A two-dimensional donor with Rashba and Dresselhaus couplings, in an in-plane Zeeman field

In effective atomic units, H = ½p² + 1.25σ_xp_y − 0.75σ_yp_x − 0.1σ_x − 1/r, with Pauli matrices σ. The Rashba and Dresselhaus constants are 1 and 0.25, with x along [110]. Enclose E, the second level with even parity under x → −x combined with σ_x, in the 2D continuum.

Bounds, including intermediate ones, are rounded outwards (lower ones down, upper ones up), and each ε up to which W ≥ 0 is proved is rounded down. Gaps and percentages come from the printed numbers.

Without the attraction, H₀ has the lowest band ½p² − √((1.25p_y − 0.1)² + (0.75p_x)²). At its minimum the spin lies along the field, and the energy is E₀ = −1.25²/2 − 0.1 = −0.88125. Below, a label (m, spin) stands for its normalized projection on the mirror sector, so that m = 0 with ↑ has the spinor (|↑⟩ + |↓⟩)/√2.

Giving 0.17p² to the attraction puts its second level in this sector, n = 3/2, at −(2/9)/0.34. Then the band of H₀ − 0.17p² starts at −1.25²/1.32 − 0.1 ≥ −1.2838. Together, E ≥ −1.9374.

To prove E ≥ ε, show that H − ε has at most one negative eigenvalue. For a share t of the kinetic energy, write H − ε = [t(p² + λ²)/2 − 1/r] + W. The bracket is diagonal in the Sturmians, which are Coulomb functions with the common exponent λ and ⟨1/r⟩ = 1. Its entries are tλn − 1, with n = radial nodes + |m| + ½, so only the first few are negative. If W ≥ 0, then W ≥ WP(PWP)⁻¹PW for any projector P (Aronszajn), and with P on a few Sturmians that leaves a finite matrix.

Now P takes all Sturmians with n ≤ N. The upper bound is Rayleigh–Ritz's in the same shells, with its own λ, and both are checked in interval arithmetic.
N | functions | λ | t | lower | upper | gap/binding | seconds, given λ
3/2 | 4 | 1.8 | 0.27 | −1.61 | −0.32 | 4.2 | 0.01
5/2 | 9 | 1.5 | 0.24 | −1.40 | −0.99 | 1.3 | 0.01
9/2 | 25 | 1.5 | 0.167 | −1.230 | −1.146 | 0.27 | 0.01
13/2 | 49 | 1.5 | 0.153 | −1.1972 | −1.1804 | 0.055 | 0.02
19/2 | 100 | 1.5 | 0.15 | −1.18931 | −1.18823 | 0.0035 | 0.02
27/2 | 196 | 1.5 | 0.15 | −1.1888245 | −1.188806 | 6.0e-5 | 0.04
39/2 | 400 | 1.5 | 0.15 | −1.188816572 | −1.188816540 | 1.0e-7 | 0.2
The binding energy obeys 0.307566540 ≤ E₀ − E ≤ 0.307566572, and relative gaps use its lower end. The earlier lower bound falls short of the best upper one by 243% (shared kinetic energy).

Keeping only the lowest angular momenta, at N = 27/2 and the same λ, with t searched afresh:
max abs(m) | its weight in ψ at N = 39/2 (uncertified) | lower | upper
0 | 0.0631 | −2.03 | −0.32
1 | 0.3173 | −1.59 | −0.96
2 | 0.3332 | −1.36 | −1.08
3 | 0.1496 | −1.271 | −1.126
4 | 0.0887 | −1.218 | −1.170

At N = 27/2 and λ = 1.5, a small t leaves more Sturmians with tλn < 1, and a large t makes W ≥ 0 fail sooner:
t | 1/(tλ) | W ≥ 0 is proved up to ε = | lower
0.01 | 66.7 | −0.9004 | none found
0.04 | 16.7 | −0.9589 | none found
0.08 | 8.33 | −1.0392 | −1.188889
0.15 | 4.44 | −1.1879 | −1.1888245
0.29 | 2.30 | −1.5267 | −1.527

The best Ritz function's moments (uncertified) are ⟨1/r⟩ ≈ 0.653, ⟨r⟩ ≈ 2.26, ⟨σ_xp_y⟩ ≈ −1.09, ⟨σ_yp_x⟩ ≈ 0.316 and ⟨σ_x⟩ ≈ 0.652.

Other levels, bounded the same way:
sector | level | lower | upper | level − E ≥ | ≤
odd mirror parity | 1 | −2.87241 | −2.87231 | −1.68360 | −1.68349
even mirror parity | 1 | −3.05485 | −3.05476 | −1.86604 | −1.86594

Varying the Zeeman field:
Zeeman field | E₀ | binding at least | at most
0 | −0.78125 | 0.37420 | 0.37421
0.05 | −0.83125 | 0.33126 | 0.33127
0.1 | −0.88125 | 0.30756 | 0.30757
0.2 | −0.98125 | 0.28521 | 0.28522
0.4 | −1.18125 | 0.26741 | 0.26742